A sum of squares for spinless fermions on a graph of six sites and eight bonds

The c are fermion operators, and n = c†c. There are N particles. Enclose the lowest eigenvalue E₀ of
  H = 3n₁n₂ + 3n₁n₃ + 3n₂n₃ + 3n₂n₄ + 3n₃n₅ + 3n₄n₅ + 3n₄n₆ + 3n₅n₆ − (3c†₁c₂ + 3c†₁c₃ + c†₂c₃ + c†₂c₄ + c†₃c₅ + c†₄c₅ + 3c†₄c₆ + 3c†₅c₆ + h.c.); N = 4

Bounds are rounded outwards (lower ones down, upper ones up). Unless stated otherwise, percentages come from the rounded numbers as printed.

The aim is to write the energy as a constant plus squares A†A, whose means cannot be negative. H is unchanged by complex conjugation and the site permutations (2 3)(4 5) and (1 6)(2 4)(3 5). Average the ground state over the group that these generate, and write ≃ between operators that then have equal means. Then H ≃ −24c†₁c₂ − 4c†₂c₃ − 4c†₂c₄ + 12n₁n₂ + 6n₂n₃ + 6n₂n₄. Take
  A₁ = 2c₂ + 2c₃ − c₄ − 2c₅ − 2n₂c₁ − 2n₃c₁
    A₁†A₁ = 4n₂ + 4n₃ + n₄ + 4n₅ + 4n₁n₂ + 4n₁n₃ + 8n₁n₂n₃ + (4c†₂c₃ − 2c†₂c₄ − 4c†₂c₅ − 2c†₃c₄ − 4c†₃c₅ + 2c†₄c₅ − 4n₂c†₁c₃ + 2n₂c†₁c₄ + 4n₂c†₁c₅ − 4n₃c†₁c₂ + 2n₃c†₁c₄ + 4n₃c†₁c₅ + h.c.) ≃ 13n₂ + 12c†₂c₃ − 12c†₂c₄ − 12c†₂c₅ + 8n₁n₂ − 16n₂c†₁c₃ + 12n₂c†₁c₄ + 12n₂c†₁c₅ + 8n₁n₂n₃
  A₂ = 4c†₄ + 5c†₅ + 13c†₆ − 3n₄c†₆ − 3n₅c†₆
    A₂†A₂ = 210 − 85n₄ − 94n₅ − 169n₆ + 18n₄n₅ + 69n₄n₆ + 69n₅n₆ − 18n₄n₅n₆ − (20c†₄c₅ + 40c†₄c₆ + 50c†₅c₆ − 15n₄c†₅c₆ − 12n₅c†₄c₆ + h.c.) ≃ 210 − 169n₁ − 179n₂ − 180c†₁c₂ − 40c†₂c₃ + 138n₁n₂ + 18n₂n₃ + 54n₂c†₁c₃ − 18n₁n₂n₃
  A₃ = c†₂ − n₄c†₂
    A₃†A₃ = 1 − n₂ − n₄ + n₂n₄ ≃ 1 − 2n₂ + n₂n₄
  A₄ = 13c†₂ + 2c†₃ + 4c†₄ − 2c†₅ + 6n₂c†₁ + 6n₃c†₁ − 2n₃c†₂
    A₄†A₄ = 193 − 133n₂ − 16n₃ − 16n₄ − 4n₅ − 36n₁n₂ − 36n₁n₃ + 120n₂n₃ − 72n₁n₂n₃ − (78c†₁c₂ + 12c†₁c₃ + 22c†₂c₃ + 52c†₂c₄ − 26c†₂c₅ + 8c†₃c₄ − 4c†₃c₅ − 8c†₄c₅ + 12n₂c†₁c₃ + 24n₂c†₁c₄ − 12n₂c†₁c₅ + 54n₃c†₁c₂ + 24n₃c†₁c₄ − 12n₃c†₁c₅ − 8n₃c†₂c₄ + 4n₃c†₂c₅ + h.c.) ≃ 193 − 169n₂ − 180c†₁c₂ − 28c†₂c₃ − 96c†₂c₄ + 36c†₂c₅ − 72n₁n₂ + 120n₂n₃ − 132n₂c†₁c₃ − 24n₂c†₁c₄ − 24n₂c†₁c₅ − 8n₂c†₃c₄ + 16n₃c†₂c₄ − 72n₁n₂n₃
  (Σn − 4) ≃ −4 + 2n₁ + 4n₂, whose mean is 0
Let W = 2A₁†A₁ + 3A₂†A₂ + 180A₃†A₃ + A₄†A₄ + 260(Σn − 4), and compare it with the energy term by term:
operator | coefficient in W | in 30H
c†₁c₂ | 3·(−180) − 180 = −720 | −720
c†₂c₃ | 2·12 + 3·(−40) − 28 = −124 | −120
c†₂c₄ | 2·(−12) − 96 = −120 | −120
n₁n₂ | 2·8 + 3·138 − 72 = 358 | 360
n₂n₃ | 3·18 + 120 = 174 | 180
n₂n₄ | 180 | 180
n₂ | 2·13 + 3·(−179) + 180·(−2) − 169 + 260·4 = 0 | 0
c†₂c₅ | 2·(−12) + 36 = 12 | 0
n₂c†₁c₃ | 2·(−16) + 3·54 − 132 = −2 | 0
n₂c†₁c₄ | 2·12 − 24 = 0 | 0
n₂c†₁c₅ | 2·12 − 24 = 0 | 0
n₁n₂n₃ | 2·8 + 3·(−18) − 72 = −110 | 0
n₁ | 3·(−169) + 260·2 = 13 | 0
n₃c†₂c₄ | 16 | 0
n₂c†₃c₄ | −8 | 0
1 | 3·210 + 180 + 193 + 260·(−4) = −37 | 0
So 30H ≃ W + 37 − 13n₁ + 4c†₂c₃ − 12c†₂c₅ + 2n₁n₂ + 6n₂n₃ + 2n₂c†₁c₃ + 8n₂c†₃c₄ − 16n₃c†₂c₄ + 110n₁n₂n₃. As ⟨W⟩ ≥ 0 and products of n's have means in [0, 1] and the other terms in [−½, ½], E₀ ≥ (37 − 13 − 2 − 6 − 1 − 4 − 8)/30 = 1/10 = 0.1.

For an upper bound, take the state (unnormalized; a ket lists its sites' occupations, and its own creation operators stand in the order of those sites):
  6|110110⟩ + 3|110101⟩ − 7|110011⟩ − 6|101110⟩ − 7|101101⟩ + 3|101011⟩ − 7|011110⟩ − 6|011101⟩ + 6|011011⟩ on sites 1, 2, 3, 4, 5 and 6, with ⟨c†₁c₂⟩ = ⟨c†₁c₃⟩ = ⟨c†₄c₆⟩ = ⟨c†₅c₆⟩ = 34/103, ⟨c†₂c₃⟩ = ⟨c†₄c₅⟩ = −26/103, ⟨c†₂c₄⟩ = ⟨c†₃c₅⟩ = 0, ⟨n₁n₂⟩ = ⟨n₁n₃⟩ = ⟨n₄n₆⟩ = ⟨n₅n₆⟩ = 94/309, ⟨n₂n₃⟩ = ⟨n₄n₅⟩ = 121/309, ⟨n₂n₄⟩ = ⟨n₃n₅⟩ = 130/309
This gives −24·(34/103) − 4·(−26/103) = −712/103 from the hopping and 12·(94/309) + 6·(121/309) + 6·(130/309) = 878/103 from the interaction. So ⟨H⟩ = 166/103 ≤ 1.6117.

Hence 0.1 ≤ E₀ ≤ 1.6117, a gap of 22% of the energy that the trial state gains by hopping (6.913). Numerically (uncertified) E₀ ≈ 1.5690, so the lower bound has 97% of the slack. Of the unrounded lower bound's slack in the ground state, in shares rounded to add up, the squares in turn hold 12%, 3%, 12%, 8%, and the leftover terms 65%.